Free energy of the Ising model with couplings of both signs on the stacked kagome lattice with two types of bond

The infinite stacked kagome lattice has sites A, B and C in each cell (x,y,z). With a bare letter meaning cell 0, the bonds of type 1 are the translates of A–A(0,0,1), A–B, A–C, B–B(0,0,1), B–C and C–C(0,0,1); those of type 2 are the translates of A–B(−1,0,0), A–C(0,−1,0) and B–C(1,−1,0). Each site has a spin + or −, and δᵢⱼ is 1 for equal spins and 0 otherwise. The Boltzmann weight has a factor (3/2)^δᵢⱼ for each bond of type 1 and (10/11)^δᵢⱼ for each bond of type 2. Up to a shift of the energy's zero, that is H = −ΣJσᵢσⱼ with βJ₁ = 0.203 and βJ₂ = −0.048. Z sums these weights on a box of N sites with free boundaries. Bound p = lim (ln Z)/N, which is −βf per site.

Bounds are rounded outwards (lower ones down, upper ones up). Gaps and percentages come from the printed numbers.

The best product state found is uniform. By Gibbs–Bogoliubov, p is at least any state's entropy plus its mean log weight, here ln 2 + ln(3/2) + (1/2) ln(10/11), so p ≥ 1.0509.

Order the sites by z, then y, then x, then letter, and write the weight as a product of one factor W per site, which depends on that site and on a few earlier ones, its shield. Summing over the last site turns its W into a number R(shield), and so on backwards, so each site multiplies Z by between min R and max R. Moving a positive factor from some sites in one W to their translates in another leaves p unchanged, and can make R more even. Each site is numbered 0, and its shield 1, 2, … is the first k of its list.
A: B(−1,0,0), C(0,−1,0), A(0,0,−1), C(0,0,−1), B(0,0,−1), C(1,−1,0), A(0,1,−1), B(−1,1,−1), A(1,0,−1), C(−1,0,0), B(0,1,−1), C(0,1,−1)
B: A, C(1,−1,0), B(0,0,−1), C(0,0,−1), A(1,0,−1), C(1,0,−1), B(1,0,−1), A(0,1,−1), B(−1,1,−1), C(2,−1,0), B(0,1,−1), C(0,−1,0)
C: B, A, C(0,0,−1), A(0,1,−1), B(−1,1,−1), B(0,1,−1), C(0,1,−1), C(−1,1,−1), A(−1,1,−1), C(−1,0,0), C(1,−1,0), B(−1,0,0)
Shield states are listed up to reversing all spins.

With nothing moved, only the sites that interact with site 0 matter.
A: W = (3/2)^δ₀₃ · (10/11)^(δ₀₁ + δ₀₂), so R(+++) = 150/121 + 1 = 271/121, R(++−) = 100/121 + 3/2 = 563/242, R(+−+) = R(+−−) = 15/11 + 10/11 = 25/11.
B: W = (3/2)^(δ₀₁ + δ₀₃) · (10/11)^δ₀₂, so R(+++) = 45/22 + 1 = 67/22, R(++−) = R(+−−) = 15/11 + 3/2 = 63/22, R(+−+) = 9/4 + 10/11 = 139/44.
C: W = (3/2)^(δ₀₁ + δ₀₂ + δ₀₃), so R(+++) = 27/8 + 1 = 35/8, R(++−) = R(+−+) = R(+−−) = 9/4 + 3/2 = 15/4.
Hence 271/121 × 63/22 × 15/4 ≤ e^(3p) ≤ 563/242 × 139/44 × 35/8, and 1.060 ≤ p ≤ 1.157.

At k = 4, move factors from 3,4 of A to 2,0 of C; 1,4 of B to 0,4 of A; 3,4 of B to 1,0 of C; 2,3 of C to 0,4 of A; 1,2 of C to 0,1 of B and 1,3 of C to 0,4 of B.
A: W = (3/2)^δ₀₃ · (10/11)^(δ₀₁ + δ₀₂) · (71/72)^δ₃₄ · (45/44)^δ₀₄ · (13/12)^δ₀₄, so R(++++) = 1.3544 + 0.9861 ≈ 2.341, R(+++−) = 1.240 + 1.108 = 2.348, R(++−+) = 0.916 + 1.500 = 2.416, R(++−−) = 0.815 + 1.639 = 2.454, R(+−++) = R(+−−−) = 1.490 + 0.896 = 2.386, R(+−+−) = R(+−−+) = 1.364 + 1.007 = 2.371.
B: W = (3/2)^(δ₀₁ + δ₀₃) · (10/11)^δ₀₂ · (44/45)^δ₁₄ · (43/44)^δ₃₄ · (12/11)^(δ₀₁ + δ₀₄), so R(++++) = 3.282, R(+++−) = 3.322, R(++−+) = 3.053, R(++−−) = R(+−−−) = 1.454 + 1.599 = 3.053, R(+−++) = 3.427, R(+−+−) = 2.4545 + 0.9917 ≈ 3.446, R(+−−+) = 3.079.
C: W = (3/2)^(δ₀₁ + δ₀₂ + δ₀₃) · (72/71)^δ₀₂ · (44/43)^δ₀₁ · (12/13)^δ₂₃ · (11/12)^(δ₁₂ + δ₁₃), so R(++++) = R(+++−) = 2.716 + 0.776 = 3.492, R(++−+) = R(++−−) = 2.140 + 1.375 = 3.515, R(+−++) = R(+−+−) = 2.1105 + 1.3944 ≈ 3.505, R(+−−+) = R(+−−−) = 1.417 + 2.106 = 3.523.
Hence, rounding outwards, 2.340 × 3.052 × 3.492 ≤ e^(3p) ≤ 2.454 × 3.447 × 3.523, and 1.072 ≤ p ≤ 1.132.

At k = 5, move factors from 3,5 of A to 1,0 of B; 3,4 of A to 2,0 of C; 1,3 of B to 0,5 of A; 1,4 of B to 0,4 of A; 2,3 of C to 0,4 of A; 1,2 of C to 0,1 of B and 1,3 of C to 0,4 of B.
A: W = (3/2)^δ₀₃ · (10/11)^(δ₀₁ + δ₀₂ − δ₀₅) · (56/57)^δ₃₅ · (51/52)^δ₃₄ · (31/30)^δ₀₄ · (13/12)^δ₀₄, so R(+++++) = 1.47089 + 0.96356 ≈ 2.434, R(++++−) = 2.440, R(+++−+) = 2.440, R(+++−−) = 2.471, R(++−++) = 2.518, R(++−+−) = 2.530, R(++−−+) = 2.538, R(++−−−) = 0.796 + 1.780 = 2.576, R(+−+++) = R(+−−−−) = 2.494, R(+−++−) = R(+−−−+) = 2.478, R(+−+−+) = R(+−−+−) = 2.474, R(+−+−−) = R(+−−++) = 2.483.
B: W = (3/2)^(δ₀₁ + δ₀₃) · (10/11)^(δ₀₂ + δ₁₃) · (57/56)^δ₀₁ · (30/31)^δ₁₄ · (13/12)^(δ₀₁ + δ₀₄), so R(+++++) = R(++++−) = 3.029, R(+++−+) = R(+++−−) = 3.035, R(++−++) = R(++−+−) = 1.576 + 1.452 = 3.028, R(++−−+) = R(++−−−) = 3.129, R(+−+++) = R(+−++−) = 2.3646 + 0.7998 ≈ 3.164, R(+−+−+) = R(+−+−−) = 3.151, R(+−−++) = R(+−−+−) = 3.054, R(+−−−+) = R(+−−−−) = 3.131.
C: W = (3/2)^(δ₀₁ + δ₀₂ + δ₀₃) · (52/51)^δ₀₂ · (12/13)^(δ₁₂ + δ₁₃ + δ₂₃), so R(+++++) = R(++++−) = R(+++−+) = R(+++−−) = 2.7066 + 0.7865 ≈ 3.493, R(+−+++) = R(+−++−) = R(+−+−+) = R(+−+−−) = 2.077 + 1.412 = 3.489, and otherwise R = 3.502.
Hence, rounding outwards, 2.434 × 3.028 × 3.488 ≤ e^(3p) ≤ 2.577 × 3.165 × 3.503, and 1.082 ≤ p ≤ 1.118.

Next, arbitrary moved factors are optimized for each side separately, the lower one by a local search. The upper bound is then the Markov entropy decomposition, which replaces the entropy per site by that of a site given its shield. Gaps are relative to Δ = p − 1.0510, the gain over uniformly random states, which is 0.0470 at the midpoint of the best bounds.
k | shield states | p ≥ | p ≤ | gap/Δ | time
3 | 12 | 1.062 | 1.138 | 162% | 0.09 s
4 | 24 | 1.079 | 1.119 | 85% | 0.1 s
5 | 48 | 1.091 | 1.104 | 28% | 0.1 s
6 | 96 | 1.0934 | 1.1020 | 18% | 0.1 s
8 | 384 | 1.0950 | 1.1007 | 12% | 0.3 s
10 | 1,536 | 1.0966 | 1.0994 | 6.0% | 1 s
12 | 6,144 | 1.0967 | 1.0992 | 5.3% | 8 s

Adding B(0,0,−1) for A, A(1,0,−1) for B and B(−1,1,−1) for C at k = 5 divides the gap by 3.1, while adding C(1,−1,0) for A, C(1,0,−1) for B and B(0,1,−1) for C at k = 6 removes 34% of it. The Bethe approximation, 1.0929, lies 8.1% of Δ below the best lower bound. At k = 8, the upper bound is 1.157 with nothing moved, no better with one-site factors, 1.1008 with pairs, no better with triples and 1.1007 with four-site factors, as with all factors.

The local distribution that attains the k = 12 upper bound has, uncertified, ⟨δᵢⱼ⟩ = 0.627 on type 1 and ⟨δᵢⱼ⟩ = 0.463 on type 2, against 0.500 and 0.500 in the product state. With the weight (10/11)^(δᵢⱼ) changed to w^(δᵢⱼ), the bounds on p are these.
w | product state ≥ | k = 8 ≥ | k = 8 ≤
3/4 | 0.954 | 1.002 | 1.019
5/6 | 1.007 | 1.052 | 1.063
7/8 | 1.031 | 1.0759 | 1.0837
10/11 | 1.050 | 1.0950 | 1.1007
11/10 | 1.146 | 1.1905 | 1.1969
6/5 | 1.189 | 1.234 | 1.248